Bazley's bounds for two particles on a sphere, with inverse-quartic repulsion

Two spin-½ fermions on the surface of a sphere in ℝ³ have H = −½(∇₁² + ∇₂²) + V, with V = 5/r⁴ along the chord r, for unit radius. E is the lowest level of symmetry ¹S, whose states are functions of r alone.

Bounds are rounded outwards (lower ones down, upper ones up). Gaps come from the printed numbers.

Write the state as f(r) times the free state with orbital momenta 0 and 0. On f, H = K + V, and means ⟨…⟩ have the weight r on [0, 2]. Here Krᵏ = ¼k(k + 2) rᵏ − k² rᵏ⁻², so Kr² = −4 + 2r². ⟨Krᵏ⟩ = 0 gives ⟨r²⟩ = 2, ⟨r⁴⟩ = 16/3, ⟨r⁶⟩ = 16 and ⟨r⁸⟩ = 256/5.

K has eigenfunctions f₀ = 1 and f₁ = 1 − (1/2)r², at 0 and 2, and ⟨f₁²⟩ = ⟨1 − r² + (1/4)r⁴⟩ = 1 − 2 + 4/3 = 1/3. If P projects on the first n, Schwarz's inequality gives Bazley's V ≥ P(PV⁻¹P)⁻¹P. K plus this smaller operator is an n × n matrix with all other levels untouched, so its levels are lower bounds. V⁻¹ = r⁴/5 needs
⟨f₀|r⁴|f₀⟩ = ⟨r⁴⟩ = 16/3
⟨f₀|r⁴|f₁⟩ = ⟨r⁴ − (1/2)r⁶⟩ = 16/3 − 8 = −8/3
⟨f₁|r⁴|f₁⟩ = ⟨r⁴ − r⁶ + (1/4)r⁸⟩ = 16/3 − 16 + 64/5 = 32/15.
Normalized, V⁻¹ ≈ [[1.067, −0.9238], [−0.9238, 1.280]], which is inverted before rounding.
n = 1 gives the level 5/(16/3) ≈ 0.938 < 2, so E ≥ 0.937.
For n = 2, inverting and adding K gives [[2.5000, 1.8042], [1.8042, 4.0833]], with lowest eigenvalue 3.29165 − √(0.79165² + 1.8042²) ≈ 1.321 < 6, so E ≥ 1.321.

Against the weight's r, ⟨r⁻⁴⟩ diverges, so first-order theory gives no upper bound. Here are the bounds on E, with gaps relative to V's shift of this level, about 1.33.
n | lower | below the final upper bound
1 | 0.937 | 30%
2 | 1.321 | 0.93%
4 | 1.3260 | 0.56%
8 | 1.33327 | 0.0089%
16 | 1.3333860 | 0.00017%
32 | 1.333388198 | 1.9×10⁻⁶%
Inner projections and Rayleigh–Ritz on 16 powers of r, odd ones included and the trial ones starting at r² (0.11 s), give 1.333388172 ≤ E ≤ 1.333388223. Altogether 1.333388198 ≤ E ≤ 1.333388223.